Dicke model of 10 + 10 qubits with a direct dipole coupling

Qubits with Pauli matrices X, Y, Z form groups of N = 10 and 10, and Σₛ sums over group s. They couple to an untruncated mode through q = a + a† and yₛ = ΣₛXᵢ/√Nₛ. In units of a's quantum,
H = a†a + 0.125Σ₁Zᵢ + 0.75Σ₂Zᵢ + 0.25qy₁ + 0.4qy₂ + 0.1y₁².
Enclose the ground energy E over all spin sectors, and ⟨q²⟩.

Bounds and percentage ranges are rounded outwards (lower ends down, upper ends up), and product states' energies are rounded up. Gaps and percentage errors come from the printed numbers.

With |A|² = A†A, a†a = |a − a†|²/4 + q²/4 − 1/2, so the commuting coordinates x = (q, y₁, y₂) have the potential xᵀKx/4, with K = [1, 0.5, 0.8; 0.5, 0.4, 0; 0.8, 0, 0]. The qubits' splittings are Δ = 0.25, 1.5. If each group were an oscillator (Holstein–Primakoff), the squared frequencies would be the eigenvalues of diag(1, 0.25, 1.5)(K + diag(0, 0.25, 1.5)), so z³ − 3.4125z² + 1.755625z − 0.069 = 0 and z ≈ 0.0428, 0.577, 2.79. The unrounded roots estimate E as (Σ√z − 2.75)/2 − 8.75 ≈ −8.80617. A product state with ⟨X⟩ = 0, 0, and each mode in its best Gaussian state, gives E ≤ −8.6500. Ritz's method on 3751 permutation-symmetric states about it gives E ≤ −8.8032, a gain of C ≈ 0.153.

From below, subtract |A|²/4 for one operator A on each mode and each qubit, as if the ground state were a Gaussian in x.
For a: A = (a − a†) + 0.87q + 0.45y₁ + 0.35y₂. Its commutator leaves (0.87 − 1)/2 = −0.065.
For a qubit of group 1: A = −icY + 0.49(X − y₁/√10) + (0.22q + 0.64y₁ − 0.04y₂)/√10. Its own X has the weight 0.49 + (0.64 − 0.49)/10 = 0.505, so c = 0.25/0.505 ≈ 0.49505 makes the commutator supply 0.125Z. In the sum over the group, Σ(X − y/√N)² = N − y² and its cross terms cancel, so the group costs 10(c² + 0.49²)/4 ≤ 1.213.
For a qubit of group 2: A = −icY + 1.24(X − y₂/√10) + (0.42q − 0.11y₁ + 1.18y₂)/√10. Its own X has the weight 1.24 + (1.18 − 1.24)/10 = 1.234, so c = 1.5/1.234 ≈ 1.21556, and the cost is 10(c² + 1.24²)/4 ≤ 7.538.
Let W's rows be the linear forms in x that end each A. What is left of K is
K + diag(0, 0.49², 1.24²) − WᵀW = [0.0183, 0.0139, 0.0087; 0.0139, 0.0159, −0.0021; 0.0087, −0.0021, 0.0211].
That is positive semidefinite, with the nonzero pivots 0.018, 0.0053, 0.0028, so E ≥ −0.065 − 1.213 − 7.538 = −8.816.

With more digits, and with parts of W left out:
restriction | lower bound | gap/C | time
no x in the mode's A (adiabatic) | −9.173 | 2.4 | 10 ms
W diagonal | −9.578 | 5.1 | 10 ms
no q in the qubits' A | −8.927 | 0.81 | 10 ms
no y in the mode's A | −8.959 | 1.0 | 10 ms
no restriction | −8.8050 | 0.012 | 10 ms
The oscillator estimate is too low by 0.76% to 2.0% of C.

Re-optimized squares give H + 0.01q² ≥ −8.788 and H − 0.01q² ≥ −8.8233. Subtracting E ≤ −8.8032 and dividing shows 1.52 ≤ ⟨q²⟩ ≤ 2.01 in the ground state, where a's vacuum has 1.

With one thing changed, and C taken afresh in each row:
change | product state's ⟨X⟩ | its energy | oscillator estimate | E | gap/C
mode–qubit couplings × 0.25 | 0, 0 | −8.65000 | −8.67926 | [−8.67861, −8.67844] | 0.0060
× 0.5 | 0, 0 | −8.65000 | −8.69783 | [−8.69726, −8.69708] | 0.0038
× 0.75 | 0, 0 | −8.65000 | −8.73387 | [−8.73337, −8.73308] | 0.0035
× 1.5 | 0.965, 0.804 | −10.977 | unstable | [−11.105, −11.023] | 1.8
× 2 | 0.993, 0.936 | −17.307 | unstable | [−17.394, −17.324] | 4.1
each N × 4 | 0, 0 | −34.90000 | −35.05617 | [−35.05585, −35.05537] | 0.0031
each N × 20 | 0, 0 | −174.900000 | −175.056169 | [−175.056104, −175.056003] | 6.5e-4